A ground-state mean from energy bounds: the transverse-field Ising model on an infinite decorated chain of three sites per cell

Each site has a spin ½ with Pauli matrices X, Y, Z, and a string is a product of these. H is the sum of h over all shifts of the site numbers by multiples of 3. Its ground-state energy is e₀ for each copy of h. Enclose ⟨O⟩ in any ground state that those shifts leave unchanged, for
  (a) h = Z₁Z₃ + Z₁Z₄ + Z₂Z₃ + Z₂Z₄ + Z₂Z₆ + Z₃Z₄ − 5X₁ − 5X₂ − 5X₃
    O = −Z₁Z₃ − Z₁Z₄ − Z₂Z₃ − Z₂Z₄ − Z₂Z₆ − Z₃Z₄
  (b) h = −2Z₁Z₃ − 2Z₁Z₄ − Z₂Z₃ − Z₂Z₄ − 2Z₂Z₆ − 2Z₃Z₄ − 2X₁ − X₂ − 3X₃
    O = Z₁Z₃
  (c) h = −2Z₁Z₃ − 2Z₁Z₄ − Z₂Z₃ − 2Z₂Z₄ − 2Z₂Z₆ − Z₃Z₄ − 2X₁ − 4X₂ − X₃
    O = Z₁Z₃ + Z₁Z₄ + Z₂Z₃ + Z₂Z₄ + Z₂Z₆ + Z₃Z₄

Bounds are rounded outwards (lower ones down, upper ones up). Percentages come from the rounded numbers as printed.

(a) For an upper bound, take the state (unnormalized, with Z = 1 on ↑), repeated every three sites:
  4|↑↑↑⟩ + 5|↑↑↓⟩ + 5|↑↓↑⟩ + 5|↑↓↓⟩ + 5|↓↑↑⟩ + 5|↓↑↓⟩ + 5|↓↓↑⟩ + 4|↓↓↓⟩ on sites 2, 4 and 6, with ⟨X₂⟩ = ⟨X₄⟩ = ⟨X₆⟩ = 90/91, ⟨Z₂⟩ = ⟨Z₄⟩ = ⟨Z₆⟩ = 0, ⟨Z₂Z₄⟩ = ⟨Z₂Z₆⟩ = ⟨Z₄Z₆⟩ = −9/91
A term's mean is the product of its parts' means in the blocks. This gives ⟨h⟩ = −9/91 − 9/91 − 9/91 − 5·(90/91) − 5·(90/91) − 5·(90/91) = −1377/91 ≤ −15.1318.

From here on, consider only states that H's shifts leave unchanged, so that a string and its shifts have the same mean. If K = h + λO has ⟨K⟩ ≥ L in every such state, then in a ground state λ⟨O⟩ is at least L minus the trial energy.

For λ = 1, K = −5X₁ − 5X₂ − 5X₃. On any set of mutually anticommuting strings P, Σ⟨P⟩² ≤ 1, because the operator Σ⟨P⟩P has the mean Σ⟨P⟩² and squares to that same number. These inequalities can be added with weights. The weighted sets
  1 × {X₁}
  1 × {X₂}
  1 × {X₃}
add up to ⟨X₁⟩² + ⟨X₂⟩² + ⟨X₃⟩² ≤ 3. By Cauchy–Schwarz, with each squared coupling divided by its coefficient in that sum,
  ⟨K⟩² ≤ 3·(25 + 25 + 25) = 225,
so ⟨O⟩ ≥ (−√225 + 15.1318) ≥ 0.131.

For λ = −3/2, K = (5/2)Z₁Z₃ + (5/2)Z₁Z₄ + (5/2)Z₂Z₃ + (5/2)Z₂Z₄ + (5/2)Z₂Z₆ + (5/2)Z₃Z₄ − 5X₁ − 5X₂ − 5X₃. The weighted sets
  1 × {Z₁Z₃, X₁}
  1 × {Z₂Z₃, X₃}
  1 × {Z₁Z₄, X₁}
  1 × {Z₂Z₄, X₂}
  1 × {Z₃Z₄, X₃}
  1 × {Z₂Z₆, X₂}
add up to ⟨Z₁Z₃⟩² + ⟨Z₁Z₄⟩² + ⟨Z₂Z₃⟩² + ⟨Z₂Z₄⟩² + ⟨Z₂Z₆⟩² + ⟨Z₃Z₄⟩² + 2⟨X₁⟩² + 2⟨X₂⟩² + 2⟨X₃⟩² ≤ 6. By Cauchy–Schwarz,
  ⟨K⟩² ≤ 6·((25/4)/1 + (25/4)/1 + (25/4)/1 + (25/4)/1 + (25/4)/1 + (25/4)/1 + 25/2 + 25/2 + 25/2) = 450,
so ⟨O⟩ ≤ (√450 − 15.1318)/(3/2) ≤ 4.055.

Hence 0.131 ≤ ⟨O⟩ ≤ 4.055, which is 33% of [−6, 6]. Numerically (uncertified, on a ring of 12 sites) ⟨O⟩ ≈ 0.501.

(b) For an upper bound, take these blocks side by side, repeated every three sites:
  |↑⟩ + 7|↓⟩ on site 1, with ⟨X₁⟩ = 7/25, ⟨Z₁⟩ = −24/25
  |↑⟩ + 7|↓⟩ on site 2, with ⟨X₂⟩ = 7/25, ⟨Z₂⟩ = −24/25
  |↑⟩ + 5|↓⟩ on site 3, with ⟨X₃⟩ = 5/13, ⟨Z₃⟩ = −12/13
This gives ⟨h⟩ = −2·(−24/25)·(−12/13) − 2·(−24/25)·(−24/25) − (−24/25)·(−12/13) − (−24/25)·(−24/25) − 2·(−24/25)·(−12/13) − 2·(−12/13)·(−24/25) − 2·(7/25) − 7/25 − 3·(5/13) ≤ −10.9617.

For λ = 2, K = −2Z₁Z₄ − Z₂Z₃ − Z₂Z₄ − 2Z₂Z₆ − 2Z₃Z₄ − 2X₁ − X₂ − 3X₃. The weighted sets
  2 × {Z₂Z₃, X₂}
  4 × {Z₁Z₄, X₁}
  1 × {Z₂Z₄, X₂}
  1 × {Z₂Z₄, X₄}
  4 × {Z₃Z₄, X₃}
  4 × {Z₂Z₆, X₆}
add up to 4⟨Z₁Z₄⟩² + 2⟨Z₂Z₃⟩² + 2⟨Z₂Z₄⟩² + 4⟨Z₂Z₆⟩² + 4⟨Z₃Z₄⟩² + 5⟨X₁⟩² + 3⟨X₂⟩² + 8⟨X₃⟩² ≤ 16. By Cauchy–Schwarz,
  ⟨K⟩² ≤ 16·(4/4 + 1/2 + 1/2 + 4/4 + 4/4 + 4/5 + 1/3 + 9/8) = 1502/15,
so ⟨O⟩ ≥ (−√(1502/15) + 10.9617)/2 ≥ 0.477.

From above we keep the trivial ⟨O⟩ ≤ 1.

Hence 0.477 ≤ ⟨O⟩ ≤ 1.000, which is 26% of [−1, 1]. Numerically ⟨O⟩ ≈ 0.888.

(c) For an upper bound, take these blocks side by side, repeated every three sites:
  7|↑↑⟩ + |↑↓⟩ + |↓↑⟩ on sites 1 and 3, with ⟨X₁⟩ = ⟨X₃⟩ = 14/51, ⟨Z₁⟩ = ⟨Z₃⟩ = 49/51, ⟨Z₁Z₃⟩ = 47/51
  3|↑⟩ + |↓⟩ on site 2, with ⟨X₂⟩ = 3/5, ⟨Z₂⟩ = 4/5
This gives ⟨h⟩ = −2·(47/51) − 2·(49/51)·(49/51) − (4/5)·(49/51) − 2·(4/5)·(49/51) − 2·(4/5)·(49/51) − (49/51)·(49/51) − 2·(14/51) − 4·(3/5) − 14/51 ≤ −11.6791.

For λ = 1, K = −Z₁Z₃ − Z₁Z₄ − Z₂Z₄ − Z₂Z₆ − 2X₁ − 4X₂ − X₃. The weighted sets
  1 × {Z₁Z₃, X₁}
  2 × {Z₁Z₃, X₃}
  3 × {Z₁Z₄, X₁}
  4 × {Z₂Z₄, X₂}
  4 × {Z₂Z₆, X₂}
add up to 3⟨Z₁Z₃⟩² + 3⟨Z₁Z₄⟩² + 4⟨Z₂Z₄⟩² + 4⟨Z₂Z₆⟩² + 4⟨X₁⟩² + 8⟨X₂⟩² + 2⟨X₃⟩² ≤ 14. By Cauchy–Schwarz,
  ⟨K⟩² ≤ 14·(1/3 + 1/3 + 1/4 + 1/4 + 4/4 + 16/8 + 1/2) = 196/3,
so ⟨O⟩ ≥ (−√(196/3) + 11.6791) ≥ 3.596.

For λ = −2, K = −4Z₁Z₃ − 4Z₁Z₄ − 3Z₂Z₃ − 4Z₂Z₄ − 4Z₂Z₆ − 3Z₃Z₄ − 2X₁ − 4X₂ − X₃. The weighted sets
  3 × {Z₁Z₃, X₁}
  1 × {Z₁Z₃, X₃}
  3 × {Z₂Z₃, X₂}
  4 × {Z₁Z₄, X₁}
  4 × {Z₂Z₄, X₂}
  3 × {Z₃Z₄, X₃}
  4 × {Z₂Z₆, X₂}
add up to 4⟨Z₁Z₃⟩² + 4⟨Z₁Z₄⟩² + 3⟨Z₂Z₃⟩² + 4⟨Z₂Z₄⟩² + 4⟨Z₂Z₆⟩² + 3⟨Z₃Z₄⟩² + 7⟨X₁⟩² + 11⟨X₂⟩² + 4⟨X₃⟩² ≤ 22. By Cauchy–Schwarz,
  ⟨K⟩² ≤ 22·(16/4 + 16/4 + 9/3 + 16/4 + 16/4 + 9/3 + 4/7 + 16/11 + 1/4) = 7477/14,
so ⟨O⟩ ≤ (√(7477/14) − 11.6791)/2 ≤ 5.716.

Hence 3.596 ≤ ⟨O⟩ ≤ 5.716, which is 18% of [−6, 6]. Numerically ⟨O⟩ ≈ 5.115.